Moment hierarchy for the spin-1/2 XYZ model in a field on a bond-depleted body-centred cubic lattice, J = (1, 0.6), η = 0.5, Δ = 0.2, h = 1.2

Spins 1/2 with Pauli matrices X, Y, Z sit on an infinite body-centred cubic lattice with 1/5 of its bonds removed. Its 3D cell has five sites (A, B1 to B4), and B2(1,0,0) is B2 shifted by (1,0,0) cells. Each cell's 16 bonds form two symmetry classes:
class 1, J₁ = 1: B1–B2, B1–B2(1,0,0), B1–B3, B1–B3(−1,0,0), B2–B4, B2–B4(−1,0,0), B3–B4, B3–B4(1,0,0) (making one-dimensional strands)
class 2, J₂ = 0.6: A–B1(0,0,−1), A–B1(−1,0,−1), A–B2, A–B2(1,0,0), A–B3(0,−1,−1), A–B3(−1,−1,−1), A–B4(0,−1,0), A–B4(1,−1,0) (making one-dimensional strands)
H = Σ J (XᵢXⱼ + η YᵢYⱼ + Δ ZᵢZⱼ) − h Σ Zᵢ counts each bond once, with η = 0.5, Δ = 0.2 and h = 1.2. Bound the ground-state energy per site, e.

Bounds and proved ranges are rounded outwards (lower ends down, upper ends up), and the levels in the term-by-term sum down. Gaps and percentages come from the printed numbers.

Let x₁, x₂ be the means of ⟨XX⟩ over each class, y₁, y₂ those of ⟨YY⟩ over each class, z₁, z₂ those of ⟨ZZ⟩ over each class and m(A), m(B) those of ⟨Z⟩ over each letter's sites. Then e = 1.6 x₁ + 0.96 x₂ + 0.8 y₁ + 0.48 y₂ + 0.32 z₁ + 0.192 z₂ − 0.24 m(A) − 0.96 m(B). Let each bond take the field 0.25 |J| from an A site and (3/13)|J| from a B site. One bond splits into blocks with ZZ = −1 and 1, with levels −1.7, 1.3, 0.2 ± √(0.5² + (6/13)²) in class 1; −0.12 ± √(0.9² + (3/260)²), 0.12 ± √(0.3² + (15/52)²) in class 2. Term by term, e ≥ −(8/5) × 1.7 − (8/5) × 1.0201 > −4.3522.

Any state bounds e from above. These repeat a unit along the given cell vectors, perhaps with commuting or disjoint gates on top, so that interval arithmetic can evaluate them on the infinite lattice.
optimized unit | repeated by | e ≤
ten unentangled spins | (1,0,0) (1,−1,1) (0,1,1) | −2.6773
ten spins with 32 commuting gates exp(−iθSᶻSᶻ), one a bond, in local axes | (1,0,0) (1,−1,1) (0,1,1) | −2.7313
two 10-site clusters | (2,0,0) (1,−1,1) (1,−1,−1) | −2.7119
two 10-site clusters joined by five 4-site gates | (2,0,0) (1,−1,1) (1,−1,−1) | −2.7260

The matrix ⟨P†Q⟩ over any list of operators is positive semidefinite in every state. A ground state averaged over symmetries keeps its energy, so entries can be equated under translations and 8 point operations, and many vanish or coincide by spin symmetries and time reversal. Optimizing over the remaining entries, or moments, is a semidefinite program, whose dual certificate is verified in interval arithmetic. Lists are centred on A and B1, with 1 included, and reach is the sum of an operator's sites' distances from the centre, in bonds. For example, with A, B2, B1(0,0,−1), B2(1,0,0) as sites 0 to 3, the matrix's real part includes
P \ Q | X₀ | X₁ | X₂ | iZ₀Y₂ | iZ₀Y₃
X₀ | 1 | x₂ | x₂ | y₂ | y₂
X₁ | x₂ | 1 | ⟨X₁X₂⟩ | 0 | 0
X₂ | x₂ | ⟨X₁X₂⟩ | 1 | −z₂ | 0
iZ₀Y₂ | y₂ | 0 | −z₂ | 1 | ⟨Y₂Y₃⟩
iZ₀Y₃ | y₂ | 0 | 0 | ⟨Y₂Y₃⟩ | 1

rung | operators added (how many at each centre) | moments | e ≥ | relative gap to −2.7313 | seconds
1 | X, Y, Z to reach 1 (27+21); H's own bond strings to reach 1 (24+18) | 102 | −2.8189 | 3.2% | <0.1
2 | X, Y, Z to reach 2 (105+81) | 459 | −2.8185 | 3.2% | 0.2
3 | other Pauli strings on bonds to reach 1 (48+36) | 743 | −2.7512 | 0.73% | 0.5
4 | X, Y, Z to reach 3 (225+231); H's own bond strings to reach 3 (144+120) | 4421 | −2.7429 | 0.42% | 30

Starting from rung 3's −2.7512, each group of operators is either dropped or extended by one shell, and the extensions' gains were used to choose rung 4:
operators | e ≥ if dropped | next reach (how many) | moments | e ≥ if extended
X, Y, Z | −2.7978 | 3 (225+231) | 1994 | −2.7481
H's own bond strings | −2.7512 | 3 (144+120) | 2936 | −2.7472
other Pauli strings on bonds | −2.8185 | not run | – | –
Dropping other Pauli strings on bonds costs most, 0.0673 or 338% of that rung's gap. Of the extensions that were run, that of H's own bond strings gains most, 0.004 or 20% of that rung's gap.

Rung 4 raises the −4.3522 found by hand to −2.7429, with a separate certificate that isn't printed. So −2.7429 ≤ e ≤ −2.7313, which is 0.0540 to 0.0656 below the unentangled state's −2.6773. Diagonalizing 10 sites with periods (2,0,0) (1,0,1) (0,1,0) gives an uncertified −1.9832, which the upper bound rules out for the infinite lattice. Minimizing and maximizing a mean under rung 3 and e ≤ −2.7313 bounds it too.
symmetry-averaged mean | rung 4, uncertified | best trial state | proved range
x₁ | −0.938 | −0.945 | −0.974 to −0.878
x₂ | −0.933 | −0.942 | −0.973 to −0.856
y₁ | −0.097 | −0.076 | not run
y₂ | −0.058 | −0.043 | not run
z₁ | −0.052 | −0.041 | not run
z₂ | −0.012 | −0.005 | not run
m(A) | 0.211 | 0.204 | not run
m(B) | 0.179 | 0.178 | 0.093 to 0.275
XX on A–B1 (2 steps) | 0.934 | not run | 0.845 to 0.974
XX on A–A(1,0,0) (2 steps) | 0.937 | not run | 0.780 to 0.993
XX on A–B3 (3 steps) | −0.933 | not run | −0.978 to −0.824
XX on A–A(0,1,0) (3 steps) | −0.935 | not run | not run
XX on A–A(2,0,0) (4 steps) | 0.944 | not run | not run

At other values of h, rung 3 and a state with commuting gates, its repeating unit and angles chosen afresh for each row, give these bounds, beside some of the rung's uncertified means:
h | e ≥ | e ≤ | relative gap | m(A) | m(B) | XX on A–B1
0.45 | −2.6534 | −2.6371 | 0.62% | 0.08 | 0.07 | 0.96
0.7 | −2.6760 | −2.6589 | 0.64% | 0.13 | 0.11 | 0.95
0.95 | −2.7086 | −2.6903 | 0.68% | 0.17 | 0.14 | 0.94
1.45 | −2.8041 | −2.7819 | 0.80% | 0.26 | 0.22 | 0.91
1.7 | −2.8673 | −2.8421 | 0.89% | 0.31 | 0.27 | 0.89
2.2 | −3.0242 | −2.9920 | 1.1% | 0.39 | 0.35 | 0.84